Ising model on the NbO net, with J₁, J₂ and J₄

The infinite NbO net consists of the integer points (x, y, z) with one or two odd coordinates, with metric R² = x² + y² + z². Each site has a spin σ = ±1, and H = Σ J σᵢσⱼ, counting each pair once, with couplings labelled by symmetry class.

class | R² | example | pairs per site
1 | 1 | (1,0,0) to (1,1,0) | 2
2 | 2 | (1,0,0) to (0,1,0) | 4
4 | 4 | (0,1,0) to (2,1,0), a site at its midpoint | 2

Bound the ground-state energy per site, E₀, for (J₁, J₂, J₄) = (−3, 1, 1), (4, 1, 1), (−5, 4, 3), (−3, 2, 1) and (3, 1, 3).

With spatial averages C = ⟨σᵢσⱼ⟩, the energy per site is E = 2J₁C₁ + 4J₂C₂ + 2J₄C₄. An inequality that holds in every state of a small cluster can be averaged over all the cluster's symmetry images. That makes it a linear constraint on these moments in any configuration, periodic or not. Below, a, b, c, … are the values on a cluster's sites, in order, and brackets give the classes of their pairs. Each step adds a constraint that the last optimum violates, and minimizes E again. The steps were picked from a wider search, with the final certificate known.

For (−3, 1, 1), E = −6C₁ + 4C₂ + 2C₄. Term by term, E ≥ −12 at the moments (C₁, C₂, C₄) = (1, −1, −1).
On the right triangle a (1,0,0), b (0,1,0), c (1,1,0) [ac, bc in class 1; ab in 2], ⟨(a+b−c)²⟩ = 3 − 4C₁ + 2C₂ ≥ 1, as the sum is odd, so L₁ = 1 − 2C₁ + C₂ ≥ 0. It was −2 at the last optimum; now linear programming gives E ≥ −6 at (0, −1, −1).
On the equilateral triangle a (1,0,0), b (0,1,0), c (0,0,1) [all pairs in class 2], (a+b+c)² ≥ 1 gives L₂ = 1 + 3C₂ ≥ 0. It was −2; now E ≥ −16/3 at (1/3, −1/3, −1).
On (0,1,0), (1,1,0), (2,1,0) [ab, bc in 1; ac in 4], (a−b+c)² ≥ 1 gives L₃ = 1 − 2C₁ + C₄ ≥ 0. It was −2/3; now E ≥ −4 at (1/3, −1/3, −1/3).
On the centred square a (1,0,0), b (0,1,0), c (1,1,0), d (2,1,0), e (1,2,0) [ac, bc, cd, ce in 1; ab, ad, be, de in 2; ae, bd in 4], ⟨(a+b−c+d+e)²⟩ = 5 − 8C₁ + 8C₂ + 4C₄ ≥ 1, so L₄ = 1 − 2C₁ + 2C₂ + C₄ ≥ 0. It was −2/3; now E ≥ −3 at (1/2, 0, 0).
The certificate is E + 3 = L₁ + (1/2)L₃ + (3/2)L₄, in which no term is negative. From above, a search of periodic cells suggests σ = −1 only at (1,0,0), (0,1,0), (1,1,0), (2,1,0), (3,1,0), (0,0,1), (1,0,1), (0,1,1), (0,2,1), (0,3,1), (1,0,2), (1,0,3), with periods (2,2,2), (2,−2,2), (−2,2,2) (24-site cell). Per cell 12 of 48, 48 of 96 and 24 of 48 pairs are antiparallel, which matches the optimum, so E₀ = −3.
Relative to the ordering energy (a uniformly random configuration’s energy minus this one’s), 3, the gap went 300%, 100%, 78%, 33%, 0, and dropping one constraint reopens it to 33% (L₁), 33% (L₃) or 33% (L₄). The simpler choice of σ = −1 only at (0,1,0), (0,0,1), (0,1,1), (0,0,3), (1,0,3), (0,1,3), with periods (2,2,0), (2,0,2), (0,2,2) (12-site cell) has moments (1/3, −1/3, 1/3), so the certificate's nonzero term is L₃ = 2/3, and it lies (1/2)·(2/3) = 1/3 above the lower bound.

For (4, 1, 1), E = 8C₁ + 4C₂ + 2C₄. With L₁ to L₄, E ≥ −34/3 at (−1, −1/3, −1).
On the sites of L₁, (a+b+c)² ≥ 1 gives L₅ = 1 + 2C₁ + C₂ ≥ 0. It was −4/3; now E ≥ −6 at (−1, 1, −1).
On the sites of L₃, (a+b+c)² ≥ 1 gives L₆ = 1 + 2C₁ + C₄ ≥ 0. It was −2; now E ≥ −14/3 at (−1/3, −1/3, −1/3).
On the sites of L₄, ⟨(a+b+c+d+e)²⟩ = 5 + 8C₁ + 8C₂ + 4C₄ ≥ 1, so L₇ = 1 + 2C₁ + 2C₂ + C₄ ≥ 0. It was −2/3; now E ≥ −4 at (−1/2, 0, 0).
The certificate is E + 4 = 2L₅ + L₆ + L₇. Take σ = −1 only at (1,0,0), (0,1,0), (3,1,0), (1,2,0), (0,0,1), (2,0,1), (2,1,1), (1,2,1), (0,3,1), (0,1,2), (1,1,2), (1,0,3), with periods (2,2,2), (2,−2,2), (−2,2,2) (24-site cell). Per cell 36 of 48, 48 of 96 and 24 of 48 pairs are antiparallel, which matches the optimum, so E₀ = −4.
Relative to the ordering energy, 4, the gap went 183%, 50%, 17%, 0, and dropping one constraint reopens it to 50% (L₅), 50% (L₆) or 17% (L₇). For general couplings the multipliers are J₁ − 2J₄ on L₅, (J₁ − 4J₂ + 2J₄)/2 on L₆ and (4J₂ + 2J₄ − J₁)/2 on L₇. Varying J₂ alone, the proof holds for 1/2 ≤ J₂ ≤ 3/2. Below 1/2 the structure is beaten by σ = −1 only where x + y + z ≡ 0 mod 2 (6-site cell), with moments (−1, 1, 1). Above 3/2 it is beaten by σ = −1 only at (0,1,0), (1,1,0), (0,0,1), with periods (1,1,1), (1,−1,1), (2,0,−2) (6-site cell), with moments (−1/3, −1/3, 1/3).

For (−5, 4, 3), E = −10C₁ + 16C₂ + 6C₄. With L₁ to L₇, E ≥ −22/3 at (0, −1/3, −1/3).
The certificate is E + 22/3 = (4/3)L₂ + (11/2)L₄ + (1/2)L₇. Take σ = −1 only at (0,1,−1), (0,1,0), (1,1,0), (0,3,0), (0,0,1), (1,0,1), (1,2,1), (1,0,2), (1,2,2), (1,3,2), (0,0,3), (0,1,3), with periods (2,2,0), (2,−2,0), (2,0,4) (24-site cell). Per cell 24 of 48, 64 of 96 and 32 of 48 pairs are antiparallel, which matches the optimum, so E₀ = −22/3.
Relative to the ordering energy, 22/3, dropping one constraint reopens the gap to 36% (L₂), 50% (L₄) or 4.5% (L₇). For general couplings the multipliers are (4J₂ − 4J₄)/3 on L₂, (2J₄ − J₁)/2 on L₄ and (J₁ + 2J₄)/2 on L₇. Varying J₂ alone, the proof holds for J₂ ≥ 3. Below 3 the structure is beaten by σ = −1 only at (1,0,0), (0,1,0), (0,0,1), (1,0,1), (1,1,2), (0,1,3), with periods (2,2,0), (2,0,2), (0,2,2) (12-site cell), with moments (0, 0, −1).

For (−3, 2, 1), E = −6C₁ + 8C₂ + 2C₄. With L₁ to L₇, E ≥ −4 at (1/3, −1/3, 1/3).
The certificate is E + 4 = L₁ + L₂ + 2L₄. Take σ = −1 only at (0,1,0), (0,0,1), (0,1,1), (0,0,3), (1,0,3), (0,1,3), with periods (2,2,0), (2,0,2), (0,2,2) (12-site cell). Per cell 8 of 24, 32 of 48 and 8 of 24 pairs are antiparallel, which matches the optimum, so E₀ = −4.
Relative to the ordering energy, 4, dropping one constraint reopens the gap to 17% (L₁), 50% (L₂) or 33% (L₄). As C₄ = 1/3 − L₁ − (1/3)L₂ + L₄, any configuration within ε of E₀ has 1/3 − ε ≤ C₄ ≤ 1/3 + (1/2)ε.

For (3, 1, 3), E = 6C₁ + 4C₂ + 6C₄. With L₁ to L₇, E ≥ −6 at (0, 0, −1).
The certificate is E + 6 = L₆ + 2L₇ + 3(1 + C₄). Take σ = −1 only at (1,0,0), (0,1,0), (0,0,1), (1,0,1), (1,1,2), (0,1,3), with periods (2,2,0), (2,0,2), (0,2,2) (12-site cell). Per cell 12 of 24, 24 of 48 and 24 of 24 pairs are antiparallel, which matches the optimum, so E₀ = −6.
Relative to the ordering energy, 6, dropping one constraint reopens the gap to 33% (L₆) or 5.6% (L₇). The simpler choice of σ = −1 only at (0,1,0), (1,1,0), (0,0,1), with periods (1,1,1), (1,−1,1), (2,0,−2) (6-site cell) has moments (−1/3, −1/3, 1/3), so the certificate's nonzero terms are L₆ = 2/3 and 1 + C₄ = 4/3, and it lies 2/3 + 3·(4/3) = 14/3 above the lower bound.

The searches whose results were kept took 0.9 s.